A ring of 17 squares around 1/4 of a flux quantum

A · · · ·
B C D E F
G ○ ○ H I
J K ○ ○ L
M N O P Q

A flux f = 1/4 threads the hole ○, and the lettered unit squares are field-free, with Neumann walls. Bound the lowest eigenvalue λ₁ of the continuum magnetic Laplacian.

Bounds, including those on the difference between two levels, are rounded outwards (lower ones down, upper ones up). Gaps and that difference come from the printed bounds.

For an upper bound, let ψ have constant modulus, and let its phase change only across the strips from the hole to the outside: C, D, G, L, O and P of length 1; EH, HI, JK and KN of length 2. They cross at right angles in H and K, and add like resistors, to Σ1/length = 8, so λ₁ ≤ (π/2)²/(17×8) ≤ 0.0182.

From below, split ψ into its means on the squares and a remainder, which costs at least π². That gives 1/λ₁ ≤ 1/a + 1/π², where a is the lowest level of the squares' graph Laplacian, with the phase π/2 on NO. Less 0.012, that matrix has these Gaussian pivots:

square | neighbours | diagonal | pivot
A | B | 0.988 | 0.988
B | A C G | 2.988 | 1.976
C | B D | 1.988 | 1.482
D | C E | 1.988 | 1.313
E | D F H | 2.988 | 2.226
F | E I | 1.988 | 1.539
G | B J | 1.988 | 1.181
H | E I | 1.988 | 1.388
I | F H L | 2.988 | 1.113
J | G K M | 2.988 | 2.099
K | J N | 1.988 | 1.512
L | I Q | 1.988 | 1.073
M | J N | 1.988 | 1.351
N | K M O | 2.988 | 1.034
O | N P | 1.988 | 1.021
P | O Q | 1.988 | 1.009
Q | L P | 1.988 | 0.00073

All 17 are positive, so a > 0.012 and λ₁ ≥ 0.0119. On Crouzeix–Raviart triangles of diameter h:

h | edges | Liu's bound | linear Ritz | gap/Ritz | time
1 | 117 | 0.0131 | 0.0160 | 18% | 20 ms
1/2 | 438 | 0.0138 | 0.0150 | 8.0% | 40 ms
1/4 | 1692 | 0.01411 | 0.01456 | 3.1% | 70 ms
1/8 | 6648 | 0.01423 | 0.01442 | 1.3% | 0.3 s

Given Liu's bound on a higher level, Lehmann–Goerisch with quartic elements encloses two.

f | graph bound | given | λ₁ | λ₂ | strips' bound
1/16 | 0.000754 | λ₃ ≥ 0.266 | 0.0008990 to 0.0008991 | 0.1777 to 0.1779 | π²/8704 ≤ 0.00114
1/8 | 0.00301 | λ₃ ≥ 0.284 | 0.003593 to 0.003594 | 0.1617 to 0.1618 | π²/2176 ≤ 0.00454
1/4 | 0.0119 | λ₃ ≥ 0.331 | 0.01432 to 0.01433 | 0.1236 to 0.1237 | π²/544 ≤ 0.0182
3/8 | 0.0268 | λ₃ ≥ 0.375 | 0.03199 to 0.03200 | 0.08775 to 0.08776 | 9π²/2176 ≤ 0.0409
7/16 | 0.0361 | λ₃ ≥ 0.39 | 0.04323 to 0.04324 | 0.07183 to 0.07184 | 49π²/8704 ≤ 0.0556
1/2 | 0.0446 | λ₃ ≥ 0.396 | 0.05326 to 0.05327 | 0.06022 to 0.06023 | π²/136 ≤ 0.0726

At f = 1/2 they avoid crossing by 0.00695 to 0.00697, and the lower quartic state has these probabilities, in percent and uncertified:

11.9    ·    ·    ·    ·
11.0  9.9  7.7  5.6  4.5
 9.8    ○    ○  4.4  3.2
 8.2  6.9    ○    ○  1.0
 7.2  5.6  2.6  0.4  0.1